Weighted clusters for a compass-type model on the triangle-decorated triangular lattice, K = (1, 1, 1)

Spins 1/2 with Pauli matrices σ = (X, Y, Z) sit on the infinite triangular lattice with an extra site joined to both ends of every bond. Its 2D cell has four sites (A, B1 to B3), and A(1,0) is A shifted by (1,0) cells. Each cell's nine bonds form three symmetry classes:
class 1, K₁ = 1: x-bonds A–A(1,0), A–A(0,1), A–A(1,−1) (original bonds, making a connected net)
class 2, K₂ = 1: y-bonds A–B1(0,−1), A–B2(1,0), A–B3 (making three-arm stars)
class 3, K₃ = 1: x-bonds A–B1, A–B2, A–B3(1,−1) (making three-arm stars)
H = Σ K σᵞᵢσᵞⱼ counts each bond once. Here γ is the bond's own axis. Bound the ground-state energy per site, e.

Bounds are rounded outwards (lower ones down, upper ones up). Gaps and percentages come from the printed numbers.

Let k₁, k₂, k₃ be the means of ⟨σᵞσᵞ⟩ over each class. Then e = 0.75 k₁ + 0.75 k₂ + 0.75 k₃. A site's half of its bonds splits by axis into anticommuting sums, with norms (4.5, 1.5) at A and (0.5, 0.5) at B1. Their squares add, so e ≥ −(1/4)√(4.5² + 1.5²) − (3/4)√(0.5² + 0.5²) ≥ −1.7162.

Any state bounds e from above. These repeat a unit along the given cell vectors, perhaps with commuting or disjoint gates on top, so that interval arithmetic can evaluate them on the infinite lattice.
optimized unit | repeated by | e ≤
eight unentangled spins | (1,0) (1,−2) | −1 + 10⁻⁶
eight spins with 18 commuting gates exp(−iθSᶻSᶻ), one a bond, in local axes | (1,0) (1,−2) | −1.0637
one 16-site cluster | (2,−2) (1,1) | −1.0557
one 12-site cluster joined by two 4-site gates | (1,1) (1,−2) | −1.0682

For Anderson's cluster bound, spread one cell's total couplings, 3 for k₁, 3 for k₂ and 3 for k₃, over the matching terms in a cluster, to make an operator W. Averaged over its symmetry copies, ⟨W⟩ = 4e in the ground state, so e ≥ λ/4 for its lowest eigenvalue λ. The weights can be tuned, and other terms added with weights that cancel over equivalent places, since neither changes that average. These are six of 50 clusters tried with tuned weights, each the best trade-off of bound and simplicity in its size range, except IV, picked as a weaker contrast:
I, A with four of its twelve neighbours: A, B2, A(−1,0), A(0,−1), A(−1,1)
II, A with six of its twelve neighbours: A, B2, A(−1,0), A(0,−1), A(−1,1), B3, B1(0,−1)
III, B1 with its two neighbours and six further sites: B1, A, A(0,1), A(1,0), A(−1,1), B2(0,1), B3(1,0), B3, B2(1,0)
IV, a class-1 triangle with six of its 24 neighbours: A, A(1,0), A(0,1), B1, B2(1,0), B3(1,0), B2, B1(0,1), B3(2,−1)
V, B1 with its two neighbours and seven further sites: B1, A, A(0,1), B1(0,−1), A(1,0), A(−1,1), B2(0,1), B3(1,0), B3, B2(1,0)
VI, B1 with its two neighbours and ten further sites: B1, A, A(0,1), B1(0,−1), A(0,−1), A(1,0), A(−1,1), A(−1,0), A(1,−1), B2(0,1), B3(1,0), B3, B2(1,0)

The table has certified lower bounds on e, with the number of free weights in brackets. The gap is from a row's best bound to the best trial state's energy, relative to that energy's magnitude, 1.0682.
cluster | sites | bonds by class | equal weights | tuned weights | added pair terms | added four-site terms | gap | seconds
I | 5 | 5+1+1 | −1.4716 | −1.2747 (2) | −1.2747 (6) | none free | 19% | 0.1
II | 7 | 5+3+3 | −1.3718 | −1.1760 (4) | −1.1647 (15) | −1.1629 (36) | 8.9% | 0.5
III | 9 | 5+5+5 | −1.3117 | −1.1430 (6) | −1.1350 (30) | not run | 6.3% | 0.7
IV | 9 | 3+3+6 | −1.1976 | −1.1777 (1) | −1.1777 (3) | not run | 10% | 0.1
V | 10 | 5+6+5 | −1.3152 | −1.1379 (7) | −1.1227 (39) | not run | 5.1% | 2
VI | 13 | 12+6+6 | −1.2903 | −1.1284 (12) | not run | not run | 5.6% | 21
On V, tuned weights close 72% of the gap from −1.3152 and added pair terms 6.2%. The 7 sites of II beat the 9 of IV by 0.0148.

Number the sites of VI from 1 to 13. Each row's terms share its weight evenly.
for | terms | equal weight | mean in a ground state of that W | tuned weight
k₁ | 2–3 | 0.25 | −0.632 | 0.648
k₁ | 2–5 | 0.25 | 0.641 | 0.025
k₁ | 2–6, 2–7 | 0.5 | 0.590 | 1.022
k₁ | 2–8, 2–9 | 0.5 | −0.641 | 0.347
k₁ | 3–6, 3–7 | 0.5 | −0.874 | 0.652
k₁ | 5–8, 5–9 | 0.5 | −1.000 | 0.017
k₁ | 6–9, 7–8 | 0.5 | −0.908 | 0.289
k₂ | 1–3 | 0.5 | −0.299 | 0.719
k₂ | 2–4 | 0.5 | −0.534 | 0.395
k₂ | 2–12, 2–13 | 1 | −0.558 | 1.266
k₂ | 6–11, 7–10 | 1 | −0.402 | 0.62
k₃ | 1–2 | 0.5 | −0.632 | 1.482
k₃ | 3–10, 3–11 | 1 | −0.874 | 0.5
k₃ | 4–5 | 0.5 | −0.834 | 0.09
k₃ | 6–13, 7–12 | 1 | −0.761 | 0.928
Equal weights let k₁ be −1.000 on 5–8 but 0.641 on the equivalent 2–5. Tuning gives these two terms the weights 0.0085 and 0.025, and both means become −0.300 in a mixture of the tuned W's lowest states. With these rounded weights, interval Cholesky factorization proves W ≥ −4.5146, so e ≥ −1.1287. The table's −1.1284 comes from a separate certificate, with the weights tuned to seven decimals.

The best lower bound is the table's entry for V with added pair terms, whose certificate isn't printed. So −1.1227 ≤ e ≤ −1.0682, which is 0.0682 to 0.1227 below the unentangled state's −1.
uncertified mean | optimum of cluster V | best trial state | difference × coefficient in e
k₁ | −0.2983 | −0.3196 | −0.0160
k₂ | −0.4218 | −0.1924 | 0.1721
k₃ | −0.7768 | −0.9123 | −0.1016
The last column adds up to 0.0545, which is cluster V's gap.

Retuning cluster V, without added terms, at other values of K₃ gives these bounds, beside its uncertified means:
K₃ | e ≥ | k₁ | k₂ | k₃
0.25 | −0.8717 | −0.23 | −0.88 | −0.23
0.5 | −0.9248 | −0.25 | −0.81 | −0.35
0.75 | −1.0118 | −0.28 | −0.64 | −0.58
1.25 | −1.2898 | −0.31 | −0.34 | −0.86
1.5 | −1.4557 | −0.32 | −0.26 | −0.91
2 | −1.8065 | −0.33 | −0.17 | −0.95
Used as a trial state at another K₃, the original ground state has energy e + (0.75 k₃)(K₃ − 1), which can't be below that row's bound. Since e ≤ −1.0682, K₃ = 2 gives k₃ ≥ (−1.8065 + 1.0682)/0.75 ≥ −0.985 and K₃ = 0.5 gives k₃ ≤ (−0.9248 + 1.0682)/(−0.375) ≤ −0.382.